The quadrupole moment Θ_xx of ketene from density matrices under an energy cap

Ketene, H₂CCO, is planar (yz), with C–C′–O in that order along the twofold axis z. It has C–H = 1.09 Å, C–C′ = 1.32 Å, C′–O = 1.16 Å and ∠HCC′ = 120°. Ĥ is the Coulomb Hamiltonian of 8 electrons (14 more are frozen) in 8 orbitals: 1b₂² 1b₁² 2b₂² 2b₁² of Hartree–Fock (RHF) in cc-pVDZ, and the lowest 4 of the 6 virtual combinations closest to the STO-3G space. Its rounded integrals define a finite-basis problem, not the continuum one. Energies are in mEh, with totals counted from E(RHF) = −151.740 Eh. The Fock levels are 1b₂ −649 (29% on C), 1b₁ −641 (64% on O), 2b₂ −556 (43% on O), 2b₁ −360 (64% on C), 3b₂ 207 (61% on C′), 3b₁ 313 (54% on C′), 8a₁ 547 and 9a₁ 635 (42% on C). Percentages are uncertified weights of orbitals on sets of like atoms and, below, of vectors in excitations i → a of the RHF determinant (only the largest are listed).

ψ is the lowest of 480 ¹A₁ states (in C₂v), and A is the quadrupole moment Θ_xx, ½Σq(3x² − r²) over all charges q, about the centre of nuclear charge (in ea₀²). Operators are projected on these states. Enclose ⟨A⟩ in ψ by semidefinite programs over the 337 elements of the one- and two-electron density matrices, given the electron number N, the spin S and an upper bound U on the energy. Bounds are rounded outwards. Widths are taken from the printed bounds; other table entries, intermediate steps and diagnostics use unrounded values.

The one-electron matrix of A has the rounded eigenvalues −1.23, 0.73, 1.21, 1.33, 2.21, 3.14, 5.55, 6.57, and the nuclei and frozen electrons add −19.31. Filling the unrounded ones from either end with 4 pairs gives A₋ = −15.3 ≤ A ≤ A₊ = 15.7. Shell by shell, RHF gives −19.314 (nuclei and frozen electrons) + 2×3.293 (1b₂) + 2×0.886 (1b₁) + 2×3.999 (2b₂) + 2×0.697 (2b₁) ≈ −1.56. Every state has ⟨O†O⟩ ≥ 0 for O ~ aa (D), a†a† (Q) and a†a (G), and ⟨O†O + OO†⟩ ≥ 0 for aaa (T1) and a†aa (T2). For O ~ a†a that keep its spin and spatial symmetry, the eigenstate ψ also obeys 7 Brillouin equations ⟨[Ĥ, O]⟩ = 0 (B) and, being the lowest, stability, ⟨[O†, [Ĥ, O]]⟩ ≥ 0 (St). So ⟨A⟩ lies between the extremes of A over all density matrices that pass these tests and have ⟨Ĥ⟩ ≤ U; no gap is needed. With U = −63.74, from full CI, verified dual solutions give these intervals, whose widths are in units of 0.189, the distance from RHF's −1.561 to the uncertified true −1.750:
conditions | largest block | seconds | energy ≥ | ⟨A⟩ | width
D and occupations ≤ 2 | 15 | 0.40 | −4348 | [−12.5, 15.7] | 150
DQ | 15 | 0.49 | −277 | [−5.3, 2.5] | 41
DQG | 22 | 1.2 | −71.3 | [−2.4, −1.1] | 6.9
DQG + B | 22 | 1.1 | −71.3 | [−1.94, −1.57] | 2.0
DQG + T1 + T2 | 144 | 27 | −63.94 | [−1.86, −1.65] | 1.1
DQG + T1 + T2 + B | 144 | 25 | −63.94 | [−1.780, −1.724] | 0.30

B removes 72% of the DQG width. It cannot raise the energy bound, since the relaxed set is closed under orbital rotations. T1 and T2 take the distance from that bound to U from 7.56 to 0.2, for which a square-root law predicts a width of 1.3×√(0.2/7.56) ≈ 0.21; it is 0.21. Keeping occupations between 0 and 2, DQG + B gives [−2.04, −1.41] without D, [−2.15, −1.35] without Q and [−4.4, 2.3] without G.

On states of this N and S, with the squares O†O sorted by O's spin, the DQG certificates read, with rounded multipliers, A + 2.4 ⪰ 0.0424(U − Ĥ) + squares, whose mean in ψ includes 65% from singlet G, 12% from triplet G and 7.9% from singlet D; and −1.1 − A ⪰ 0.0404(U − Ĥ) + squares, whose mean in ψ includes 58% from singlet G, 22% from triplet G and 9.3% from singlet D. DQG's extreme one-electron density matrices (uncertified) differ most in:
element | of A | at the minimum | in ψ | at the maximum
1b₂–3b₂ | 1.8 | −0.135 | −0.025 | 0.068
1b₁–3b₁ | 1.34 | −0.094 | −0.032 | 0.025
2b₂–3b₂ | 0.29 | −0.040 | 0.025 | 0.060
2b₁–3b₁ | 0.66 | −0.028 | −0.014 | 0.039
The minimum has |⟨[Ĥ, O]⟩| = 170 for the rotation of 1b₂ into 3b₂, and a violated doublet T2 condition, led by a†(2b₁) a(2b₁) a(3b₁). The maximum has |⟨[Ĥ, O]⟩| = 160 for the rotation of 1b₂ into 3b₂, and a violated doublet T2 condition, led by a†(2b₁) a(2b₁) a(3b₁).

Looser caps give these intervals, beside the extremes over genuine states under the same cap:
cap U | all ¹A₁ states (uncertified) | DQG | DQG + B | DQG + B + St
none | – | [−15.3, 15.7] | [−13.8, 13.9] | [−10.5, 10.9]
0 (RHF) | [−3.6, 0.01] | [−3.8, 0.2] | [−2.5, −0.8] | [−2.5, −0.8]
−59.3 (CISD) | [−2.23, −1.28] | [−2.6, −0.9] | [−2.00, −1.50] | [−2.00, −1.50]
−63.74 (full CI) | [−1.771, −1.729] | [−2.4, −1.1] | [−1.94, −1.57] | [−1.94, −1.57]

Under the RHF and CISD caps, DQG + B gives a narrower interval than perfect knowledge of which density matrices belong to states would. With no cap, B and St leave 69% of DQG's interval, and B alone 89%. The RHF value, −1.5609, is first excluded by DQG + B, and DQG + T1 + T2 + B proves that correlation in this space lowers ⟨A⟩ by 0.163 to 0.220 ea₀². ⟨A⟩ is negative, as DQG is the first to prove.